Ground-state bootstrap of three planar rotors with cosine coupling

The angles φⱼ have period 2π, and nⱼ = −i ∂/∂φⱼ has no cut-off. H = n₁² + n₂² + n₃² + V, with
  V = −6 cos φ₁ − 6 cos φ₂ − 6 cos φ₃ − 2 cos(φ₁ + φ₂) + cos(φ₁ − φ₃) + cos(φ₂ − φ₃).
Bound the ground energy E₀ on both sides.

Bounds, including derived ones, are rounded outwards (lower ones down, upper ones up). Gaps and growth factors come from the printed numbers.

The ground state is invariant under (φ₁, φ₂, φ₃) → (−φ₁, −φ₂, −φ₃) and (φ₁, φ₂) → (φ₂, φ₁). For an angle θ, write i[H, θ] = 2κm with [θ, m] = i, and V′ = i[m, V]. The stationarity of m sin tθ is the recursion 2κt⟨m cos tθ m⟩ = ⟨V′ sin tθ⟩ − ½κt³⟨cos tθ⟩. For instance, at t = 1:
  θ = φ₁ + φ₂: κ = 2, m = 0.5n₁ + 0.5n₂, V′ = 3 sin φ₁ + 3 sin φ₂ + 2 sin(φ₁ + φ₂) − 0.5 sin(φ₁ − φ₃) − 0.5 sin(φ₂ − φ₃)
    ⟨m cos θ m⟩ = (4 + 6⟨cos φ₁⟩ + 6⟨cos φ₂⟩ − 4⟨cos(φ₁ + φ₂)⟩ − ⟨cos(φ₁ + φ₃)⟩ − ⟨cos(φ₂ + φ₃)⟩ − 6⟨cos(2φ₁ + φ₂)⟩ − 6⟨cos(φ₁ + 2φ₂)⟩ − 4⟨cos(2φ₁ + 2φ₂)⟩ + ⟨cos(2φ₁ + φ₂ − φ₃)⟩ + ⟨cos(φ₁ + 2φ₂ − φ₃)⟩)/16
  θ = φ₁: κ = 1, m = n₁, V′ = 6 sin φ₁ + 2 sin(φ₁ + φ₂) − sin(φ₁ − φ₃)
    ⟨m cos θ m⟩ = 1.5 − 0.25⟨cos φ₁⟩ + 0.5⟨cos φ₂⟩ − 0.25⟨cos φ₃⟩ − 1.5⟨cos 2φ₁⟩ − 0.5⟨cos(2φ₁ + φ₂)⟩ + 0.25⟨cos(2φ₁ − φ₃)⟩
  θ = φ₁ − φ₃: κ = 2, m = 0.5n₁ − 0.5n₃, V′ = 3 sin φ₁ − 3 sin φ₃ + sin(φ₁ + φ₂) − sin(φ₁ − φ₃) − 0.5 sin(φ₂ − φ₃)
    ⟨m cos θ m⟩ = (−2 + 6⟨cos φ₁⟩ + 6⟨cos φ₃⟩ − 4⟨cos(φ₁ − φ₃)⟩ − ⟨cos(φ₁ − φ₂)⟩ + 2⟨cos(φ₂ + φ₃)⟩ − 6⟨cos(2φ₁ − φ₃)⟩ − 6⟨cos(φ₁ − 2φ₃)⟩ − 2⟨cos(2φ₁ + φ₂ − φ₃)⟩ + 2⟨cos(2φ₁ − 2φ₃)⟩ + ⟨cos(φ₁ + φ₂ − 2φ₃)⟩)/16

For a real periodic F, H is the local energy ε = (H exp F)/exp F plus a positive form in the operators ∂ⱼ − ∂ⱼF. Take
  F = 1.6 cos φ₁ + 1.6 cos φ₂ + 1.55 cos φ₃ + 0.25 cos(φ₁ + φ₂) − 0.13 cos(φ₁ − φ₃) − 0.13 cos(φ₂ − φ₃)
  ∂₁F = −1.6 sin φ₁ − 0.25 sin(φ₁ + φ₂) + 0.13 sin(φ₁ − φ₃)
  ∂₂F = −1.6 sin φ₂ − 0.25 sin(φ₁ + φ₂) + 0.13 sin(φ₂ − φ₃)
  ∂₃F = −1.55 sin φ₃ − 0.13 sin(φ₁ − φ₃) − 0.13 sin(φ₂ − φ₃)
  ε = −3.85755 − 4.5985 cos φ₁ − 4.5985 cos φ₂ − 4.034 cos φ₃ + 1.28 cos 2φ₁ − 1.5 cos(φ₁ + φ₂) + 0.0325 cos(φ₁ + φ₃) + 0.74 cos(φ₁ − φ₃) − 0.0169 cos(φ₁ − φ₂) + 1.28 cos 2φ₂ + 0.0325 cos(φ₂ + φ₃) + 0.74 cos(φ₂ − φ₃) + 1.20125 cos 2φ₃ + 0.4 cos(2φ₁ + φ₂) − 0.208 cos(2φ₁ − φ₃) + 0.4 cos(φ₁ + 2φ₂) − 0.2015 cos(φ₁ − 2φ₃) − 0.208 cos(2φ₂ − φ₃) − 0.2015 cos(φ₂ − 2φ₃) + 0.0625 cos(2φ₁ + 2φ₂) − 0.0325 cos(2φ₁ + φ₂ − φ₃) + 0.0169 cos(2φ₁ − 2φ₃) − 0.0325 cos(φ₁ + 2φ₂ − φ₃) + 0.0169 cos(φ₁ + φ₂ − 2φ₃) + 0.0169 cos(2φ₂ − 2φ₃)
A sum of squares proves ε ≥ −13.44, so E₀ ≥ −13.44.

At level L, an operator O combines products of up to L of V's exponentials, and of up to L − 1 with one nⱼ. Every state has ⟨O†O⟩ ≥ 0, and the ground state is stationary and has ⟨O†[H, O]⟩ ≥ 0 too. The least and greatest ⟨H⟩ that they allow bound E₀, by exactly checked semidefinite duals. The gap is from the lower bound to the best trial energy, relative to the zero-point energy, E₀ − min V ≈ 4.93.

L | operators | lower, from ⟨O†O⟩ alone | lower | upper | gap | seconds
1 | 16 | −13.44 | −13.39 | none | 0.064 | 0.09
2 | 96 | −13.089 | −13.0763 | −12.30 | 6.7×10⁻⁴ | 6

Trial states give E₀ ≤ −13.028 (a product state) and E₀ ≤ −13.0730 (all |nⱼ| ≤ 9). With constraints left out at level 2:

restriction | lower | distance from the best trial energy grows by
no exponential multiplies an nⱼ | −13.128 | ×17
only multiples of one term's angle | −13.0767 | ×1.1
⟨O†[H, O]⟩ ≥ 0 only at level 1, stationarity kept | −13.088 | ×4.5
no new operator uses φ₁ or φ₂ | −13.084 | ×3.3
no new operator uses φ₃ | −13.0805 | ×2.3

The constraints bound other means too. The last two columns are uncertified.

mean of | certified at level 2, with ⟨H⟩ ≤ the trial energy | an optimum of ⟨O†O⟩ ≥ 0 at level 1 | product state
cos(φ₁ + φ₂) | [0.7700, 0.7713] | 0.77 | 0.75
cos(φ₁ − φ₃) | [0.6954, 0.6979] | 0.69 | 0.72
cos φ₁ | [0.86127, 0.86201] | 0.86 | 0.87
n₁² | [0.8547, 0.8585] | 0.74 | 0.86
n₁n₂ | [0.1093, 0.1112] | 0.095 | 0 within 10⁻⁴
n₃² | [0.6554, 0.6651] | 0.55 | 0.66

By the table and symmetry, the mean of cos(φ₁ − φ₃) and of cos(φ₂ − φ₃) is provably positive, so those terms are frustrated. O = 0.2 sin φ₁ + 0.2 sin φ₂ − sin φ₃ has zero mean, ⟨O[H, O]⟩ ≤ 0.798 and ⟨O²⟩ ≥ 0.292, so E₁ − E₀ ≤ 2.733 (diagonalization gives 2.569). The harmonic approximation min V + ½Σω, with min V ≈ −18 and ω ≈ 2.69, 3.16, 4.33, gives −12.91, which is provably too high.